Seven s and d bosons between the U(5), O(6) and SU(3) limits: the lowest L = 0 level

In the interacting boson model of a nucleus, seven bosons occupy one s and five d states. With n_d the number of d bosons, d̃_m = (−1)^m d_(−m) and T_k = [d† × d̃] coupled to rank k,
H = 14 n_d − Q·Q, Q = d†s + s†d̃ − 0.6 (√7/2) T₂,
in units of the quadrupole strength. Bound E, the lowest energy with angular momentum L = 0.

After allowing for any numerical error, bounds are rounded outwards (lower ones down, upper ones up), and gaps come from the printed numbers. In the pair matrices, diagonal elements are rounded down, and the others away from zero.

Q = 0.4 Q′ + 0.6 Q″ mixes generators of O(6) and SU(3), so Q·Q = 0.4 Q′·Q′ + 0.6 Q″·Q″ − 0.42 T₂·T₂. In the labels σ of O(6) and τ of O(5), Q′·Q′ = σ(σ + 4) − τ(τ + 3), while Q″·Q″ = C/2 − 3L(L + 1)/8 with the SU(3) Casimir C = λ² + μ² + λμ + 3λ + 3μ, and T₂·T₂ = [4n_d(n_d + 5) − 4τ(τ + 3) + L(L + 1)]/14. So at L = 0, H = f − 0.4 σ(σ + 4) − 0.3 C, with f = 14.6 n_d + 0.12 n_d² + 0.28 τ(τ + 3), and E is at least the sum of the parts' minima. This L allows τ = 0, 3, 6 with n_d = τ, τ + 2, …, and f is least at n_d = 0, τ = 0. With σ ≤ 7 and C ≤ 14·17 (at λ = 14, μ = 0), E ≥ 0 − 30.8 − 71.4 ≥ −102.20. The first two parts both conserve τ, and together are tridiagonal in n_d, since σ(σ + 4) = 7·11 − P†P with P = d̃·d̃ − s². At τ = 0 the diagonal is (−14, 10.88, 43.12, 82.72) and the off-diagonal −0.4·(√420, √560, √324), with no eigenvalue below −16.59. Next, τ = 3 has none below 22.77 and τ = 6 none below 76.24. So E ≥ −16.59 − 71.4 ≥ −87.99.

H is also a sum over 21 pairs, once one-body terms are shared among 6 partners. On the pair states (s², d²) of spin 0, (sd, d²) of spin 2 and d² of spin 4, the pair Hamiltonian, rounded so that its lowest eigenvalues can only fall, is [−1.6667, −4.4722; −4.4722, 2.8633], [−0.7717, 2.245; 2.245, 4.3933] and 3.7633, with lowest eigenvalues ≥ −4.4148, −1.6111 and 3.7633. So E ≥ 21·(−4.4148) ≥ −92.72. Fixing ⟨L·L⟩ = 0 gives −67.24. That optimum is no state, since its unrounded moments give ⟨|d†s − s†d̃|²⟩ ≈ −23 and ⟨T₃·T₃⟩ ≈ −3.3.

Squares of one-body operators can't be negative, so they can be subtracted from H first, as can any multiple of L·L, which vanishes in this sector. The best choice, rounded, is O₁†·O₁ + 0.6319 L·L, with O₁ = −0.355 d†s + 0.76 s†d̃ + 0.162 (√7/2) T₂. The pair matrices become [−1.8768, −3.2656; −3.2656, 8.8826], [−2.3162, 2.1223; 2.1223, 6.7327] and −2.7898, with lowest eigenvalues ≥ −2.7904, −2.7893 and −2.7898. So E ≥ 21·(−2.7904) ≥ −58.60. Unrounded, the bound is −58.59. Reoptimized, it falls to −60.91 without the squares of rank 2, while any other one kind can be left out to these digits.

The lowest L = 0 states of the three symmetry limits, and diagonalization (72 states), give upper bounds. The relaxations' moments are uncertified.
source | bound on E | ⟨n_d⟩ | ⟨n_d²⟩ | ⟨Q·Q⟩
U(5) vibrator | ≤ −34.99 | 0 | 0 | 35.00
O(6) γ-soft rotor | ≤ −44.23 | 2.63 | 9.00 | 80.98
SU(3) rotor | ≤ −32.12 | 4.31 | 20.36 | 92.43
diagonalization | ≤ −57.12 | 1.61 | 4.67 | 79.68
with squares (40 ms) | ≥ −58.59 | 1.67 | 5.28 | 81.93
pairs and L·L (20 ms) | ≥ −67.24 | 1.33 | 9.34 | 85.92
So −58.59 ≤ E ≤ −57.12, with the lower bound from the unrounded squares, which aren't printed. Relative to the quadrupole energy 79.68, the gaps are 57% for the separate Casimirs, 39% for the tridiagonal bound, 13% for pairs with ⟨L·L⟩ fixed and 1.8% with squares.

Two lower bounds and the upper bound, for even L up to 8:
L | tridiagonal | with squares | E ≤
0 | −87.99 | −58.59 | −57.12
2 | −75.09 | −54.80 | −50.52
4 | −58.35 | −45.91 | −38.90
6 | −37.92 | −31.90 | −22.85
8 | −13.91 | −12.76 | −2.80
E(2) − E(0) lies between 2.32 and 8.07, and the ratio [E(4) − E(0)]/[E(2) − E(0)] between 1.57 and 7.86.